Is there a gap in a weighted Fredkin chain?

Each site of an infinite chain has the states |u⟩, |d⟩, and H = Σhᵢ, where hᵢ acts on 3 consecutive sites as P₁ + P₂ + P₃, with orthogonal projectors on
P₁: |udu⟩ − |uud⟩
P₂: |dud⟩ − 2|udd⟩
P₃: the span of |duu⟩, |ddu⟩
Bound Δ, the infimum of the positive spectrum over all finite defects and domain walls between zero-energy states.

All bounds are rounded outwards (lower ones down, upper ones up). The percentage width comes from the printed bounds, as does the percentage after “at least”, which is rounded down.

The moves conserve the count N(d). Up to period 3, the repeating patterns on which no term acts are u and d.

Upper bounds. H maps a finite defect in such patterns only to other shapes and positions of it, and any positive level among these is at least Δ (z is the Bloch phase per step, tried at ±1). A search of hundreds of defects for low levels gave these examples:
- …ddd uuu… cannot move. On it H = 2.
- …ddd u ddd… only hops, in steps of 1. On it 5H = 10 − 2z − 2z⁻¹. At z = 1 this is 6/5.
- …uuu d uuu… only hops, in steps of 1. On it 2H = 4 − z − z⁻¹. At z = 1 this is 1.
- …uuu ddd… reaches more than 1000 shapes. Keeping 3, 10, 40, 200, 1000 of them, always adding the narrowest neighbour (widths up to 3, 5, 7, 9, 11), and minimizing ⟨H²⟩/⟨H⟩, which ignores zero modes, gives Δ ≤ 0.751, 0.6057, 0.60236, 0.60233, 0.60233.

On 4 sites, h₁+h₂ splits the strings on which it acts into connected classes:
uuud uudu uduu: [[1,−1,0], [−1,2,−1], [0,−1,3]]/2, characteristic polynomial (x − 1)(4x² − 8x + 1), eigenvalues (2 − √3)/2, 1, (2 + √3)/2
uudd udud: [[13,−9], [−9,7]]/10, characteristic polynomial 10x² − 20x + 1, eigenvalues (10 − 3√10)/10, (10 + 3√10)/10
uddu duud dudu: [[18,0,−4], [0,15,−5], [−4,−5,7]]/10, characteristic polynomial (x − 2)(5x² − 10x + 3), eigenvalues (5 − √10)/5, (5 + √10)/5, 2
uddd dudd ddud: [[4,−2,0], [−2,5,−2], [0,−2,6]]/5, eigenvalues 2/5, 1, 8/5
duuu (and 1 more with this spectrum): 1
dduu: 2

On 5 sites, h₁+h₂+h₃ has these lowest classes:
uuuud uuudu uuduu uduuu: [[1,−1,0,0], [−1,2,−1,0], [0,−1,4,−1], [0,0,−1,3]]/2, characteristic polynomial (x − 1)(2x³ − 8x² + 8x − 1), eigenvalues 0.145, 1, 1.40, 2.45
uuudd uudud uuddu uduud ududu: [[13,−9,0,0,0], [−9,12,0,−5,0], [0,0,23,0,−9], [0,−5,0,20,−5], [0,0,−9,−5,12]]/10, characteristic polynomial 400x⁵ − 3200x⁴ + 9180x³ − 11200x² + 5285x − 744, eigenvalues 0.243, 0.592, 1.83, 2.43, …
uuddd ududd uddud duudd dudud: [[13,−9,0,0,0], [−9,15,−4,0,0], [0,−4,20,0,−4], [0,0,0,23,−9], [0,0,−4,−9,9]]/10, characteristic polynomial 2500x⁵ − 20000x⁴ + 57600x³ − 70900x² + 34271x − 5478, eigenvalues 0.345, 0.484, 1.89, 2.48, …
udduu duuud duudu duduu: [[28,0,0,−4], [0,15,−5,0], [0,−5,20,−5], [−4,0,−5,17]]/10, characteristic polynomial 20x⁴ − 160x³ + 457x² − 548x + 232, eigenvalues 1.03, 1.54, 2.46, 2.97
udddd duddd ddudd dddud: [[4,−2,0,0], [−2,5,−2,0], [0,−2,10,−2], [0,0,−2,6]]/5, characteristic polynomial (x − 1)(25x³ − 100x² + 112x − 32), eigenvalues 0.439, 1, 1.28, 2.28
duuuu (and 1 more with this spectrum): 1

A short certificate, checked exactly, is M = 0.47{h₁,h₂} + 0.28{h₂,h₃} + 0.25{h₃,h₄} + 0.65{h₁,h₃} + 0.35{h₂,h₄} + {h₁,h₄} + ΣᵢΣ_P aᵢ(P) Pᵢ ≥ 0, where h = ΣP:
projector | a₁, a₂, a₃, a₄ | 1 − Σa
P₁ | −0.15, 0.34, 0.35, 0.09 | 0.37
P₂ | 0.17, 0.32, 0.15, −0.01 | 0.37
P₃ | 0.01, −0.05, 0.64, 0.03 | 0.37
The anticommutators have total weight 1 at each distance up to 3, as in H², and farther terms commute and have products ≥ 0. So the translates of M add up to at most H² − 0.37H, and Δ ≥ 0.37.

Lower bounds. Let εₘ be the least nonzero level of m consecutive terms with open ends. Terms more than 2 apart commute, so their products are ≥ 0, and ‖h‖ ≤ 1. Squaring the block and adding its translates, as Knabe did, then gives Δ ≥ (mεₘ − 2²)/(m − 2), which no length below makes positive. More flexibly, a semidefinite program makes Σᵢⱼhᵢhⱼ/(m − |i − j|) − γΣhᵢ/m + Y⊗1 − 1⊗Y ≥ 0 on the block, where Y acts on the excited states of m − 1 terms, within each class of strings that they connect. Over all translates Y cancels and only distant products are missing, so H² ≥ γH and Δ ≥ γ.
m | largest matrix | εₘ ≥ | in the class of | unknowns in Y | γ | seconds
3 | 5 | 0.1453 | uuuud | 24 | 0.226 | 0.03
4 | 9 | 0.1463 | uuuuud | 74 | 0.567 | 0.05
5 | 14 | 0.1464 | uuuuuud | 230 | 0.582 | 0.08
6 | 28 | 0.1464 | uuuuuuud | 762 | 0.6006 | 0.3
7 | 48 | 0.1464 | uuuuuuuud | 2576 | 0.60212 | 4
8 | 90 | 0.1464 | uuuuuuuuud | – | not run | 0.06
9 | 165 | 0.1464 | uuuuuuuuuud | – | not run | 0.1

What mattered at m = 6. Each version of that inequality is limited by a worst block state (uncertified), whose products at distance 0, 1, … add up to about the best γ, in units of its energy. With Y = 0 it has ≈0, ≈0, <1, 4, 58, 38% of its energy on successive terms, whereas Y forces equal shares.
version | % of its energy in the leading parts of h | products by distance | γ
Y = 0 | P₁: 82, P₃: 18 | 1.0000, −1.1724, 0.1890, ≈0, ≈0, ≈0 | 0.0165
no products beyond distance 2 | P₂: 70, P₁: 23, P₃: 7 | 1.000, −0.548, −0.163 | 0.288
full | P₂: 71, P₁: 20, P₃: 9 | 1.000, −0.507, −0.170, 0.253, 0.011, 0.014 | 0.6006

So 0.60212 ≤ Δ ≤ 0.60233, a width of 0.035% of the upper bound. The level ε₉ ≤ 0.1465, with ≈0, ≈0, ≈0, ≈0, ≈0, <1, 5, 57, 38% of its energy on successive terms, lies at least 75% below Δ: the ends put it inside the bulk gap.